Bose–Hubbard model on the body-centred cubic lattice at fixed chemical potential: moment bootstrap

Each site of the infinite body-centred cubic lattice holds any number of bosons, n = b†b. A site has 8 neighbours.
H = −Σ_⟨ij⟩ (b_i†b_j + h.c.) + 20 Σ n_i(n_i − 1) − 19 Σ n_i.
Bound e, the lowest energy per site over all particle numbers.

Bounds and proved ranges are rounded outwards (lower ends down, upper ends up). Gaps come from the rounded bounds.

For a first lower bound, dropping (b_i − b_j)†(b_i − b_j) ≥ 0 from every bond leaves 20n(n − 1) − 27n on each site. For n = 0, 1, 2, … this convex function starts 0, −27, −14, 39, so e ≥ −27.

Trial states give the upper bounds −19.171 from a mean-field product with ⟨n⟩ = 1.03 and |⟨b⟩| = 0.51; −19.233 from a product of clusters of 4 sites. A pair gas starts from n = 1 everywhere, with energy −19. Exciting a bond to the normalized first-order correction to its two sites costs Δ = 40, with matrix element τ = 2. Let ψ be the square root of a distribution that excites disjoint bonds with weight y² each, y = 0.048. As ψ ≥ 0 and no off-diagonal element of H is positive, other hops can be dropped, and a bond that is excited with probability w adds at most w(Δ − 2τ/y). The monomer–dimer recursion gives w ≥ 0.002227. With 4 bonds per site that adds at most −0.386, so e ≤ −19.386.

The bootstrap works with the moments of a large periodic lattice's ground state, which stays a ground state when averaged over the space group, complex conjugation and the global phase. Let 1 be a neighbour of site 0, and average over the choices. Then
e = −19⟨n⟩ + 20⟨b†²b²⟩ − 8⟨b₀†b₁⟩.
Minimizing this under constraints that the ground state obeys gives a lower bound. For any operators O, the matrix ⟨O†O′⟩ is positive (positivity), and ⟨[H, O]⟩ = 0 (stationarity). As no O can lower the energy, the matrix G(O, O′) = ½⟨O†[H, O′] + O′†[H, O]⟩ is positive too (stability). For example,
G(b, b) = 19⟨n⟩ − 40⟨b†²b²⟩ + 8⟨b₀†b₁⟩
G(b†, b†) = −19 + 61⟨n⟩ + 40⟨b†²b²⟩ − 8⟨b₀†b₁⟩
G(n, n) = 8⟨b₀†b₁⟩
G(b², b²) = −2⟨b†²b²⟩ − 80⟨b†³b³⟩ + 16⟨b₀†²b₀b₁⟩
G(b†b², b†b²) = −21⟨b†²b²⟩ − 101⟨b†³b³⟩ − 40⟨b†⁴b⁴⟩ + 16⟨b₀†²b₀b₁⟩ + 8⟨b₀†³b₀²b₁⟩
G(b†², b†²) = 4 + 488⟨n⟩ + 482⟨b†²b²⟩ + 80⟨b†³b³⟩ − 32⟨b₀†b₁⟩ − 16⟨b₀†²b₀b₁⟩
G(b, b†b²) = −21⟨b†²b²⟩ − 40⟨b†³b³⟩ + 8⟨b₀†²b₀b₁⟩

The first rung is positivity for the operators 1, b₀², b₀³, and b, b† and n on site 0 and its 8 neighbours. Later rungs add stationarity and stability, which grow with the moments in use, and these groups of operators with their adjoints (not counting any that the first rung has):
hops (16 operators): b_i†b_j, n_j on bonds at site 0
cubics (82 operators): b_i, n_i b_i, n_i b_j, b_i†b_j² on the hops' bonds
pairs (33 operators): b_i², b_i b_j there
quartics (49 operators): b_i†²b_i², b_i†²b_i b_j, n_i n_j there
integers: ⟨O†(n₀ − m)(n₀ − m − 1)O′⟩ is positive, for m = 0…3 and O of degree 2 or less
Each dual certificate is checked in interval arithmetic. Its residual is controlled by a priori bounds ⟨b†ᵏbᵏ⟩ ≤ 1.7, 1.2, 0.36, 0.20, … for k = 1, 2, …, which follow from G(bᵏ, bᵏ) ≥ 0.

Each row keeps the earlier constraints. Where there was a choice, the first column shows the gap that each candidate would leave, and the best was taken. Gaps to −19.386 are relative to the size of the best trial state's retained hopping energy, which is 0.742.
gap if added | added | moments | largest matrix | e ≥ | gap | seconds (other candidates excluded)
– | first rung | 11 | 10 | −27.613 | 1109% | 0.04
– | stationarity and stability | 18 | 10 | −27.613 | 1109% | 0.03
hops 204%, cubics 250%, pairs 1109%, quartics 700%, integers 1026% | hops | 87 | 26 | −20.902 | 204% | 0.07
cubics 136%, pairs 196%, quartics 91%, integers 204%* | quartics | 215 | 75 | −20.064 | 91% | 0.4
cubics 74%, pairs 91%, integers 85% | cubics | 611 | 75 | −19.933 | 74% | 3
pairs 74%, integers 73% | integers | 611 | 75 | −19.924 | 73% | 4
– | pairs | 611 | 75 | −19.922 | 72% | 4
The last rung has 36 stationarity equations. Its gap is 196% without stability, 136%* without quartics, 95% without hops, 84% without cubics, 74% without integers, 73% without stationarity and 73% without pairs. An asterisk means that the solver stalled short of the optimum, and the entry is the best that was certified with those constraints or some of them.

Some optimal moments of the first and last rungs follow. They are uncertified, and quantities at an optimum use their unrounded values. Extremizing a moment on the last rung, with the energy held below the best trial state's, proves a range for it. A dash marks a first-rung moment that isn't in e.
moment | first rung | last rung | proved range
⟨n⟩ | 1.18 | 1.00 | 0.95 to 1.09
⟨b†²b²⟩ | 0.21 | 0.09 | 0.01 to 0.24
⟨b₀†b₁⟩ | 1.18 | 0.36 | 0.08 to 0.50
⟨n₀n₁⟩ | – | 0.98 | 0.89 to 1.16
⟨b†³b³⟩ | – | 0.0017 | −0.0001 to 0.0073
At the last optimum, G(b, b†b²)² ≤ G(b, b) G(b†b², b†b²) reads 0.436² ≤ 18.0 × 1.12. The bounds leave open whether the density is exactly 1. In all, −19.922 ≤ e ≤ −19.386. Fitted to the last rung's moments, the operator A ≈ b₀ + 6.45n₀b₀ − 0.21 Σ_j b_j + 0.0097n₀ Σ_j b_j − 0.64 Σ_j n_j b_j has ⟨A†A⟩ = 0.00092 before rounding, against 1.0 for its first term alone, so its square is a nearly tight constraint.

With stationarity, stability, hops, quartics and cubics added, at other chemical potentials:
coefficient of Σ n | e ≥ | trial state's e | ⟨n⟩
1 | −2.27 | −1.93 | 0.40 to 0.72
−9 | −10.28 | −9.43 | 0.77 to 1.02
−29 | −31.07 | −30.33 | 1.06 to 1.45
−39 | −45.48 | −44.29 | 1.35 to 1.80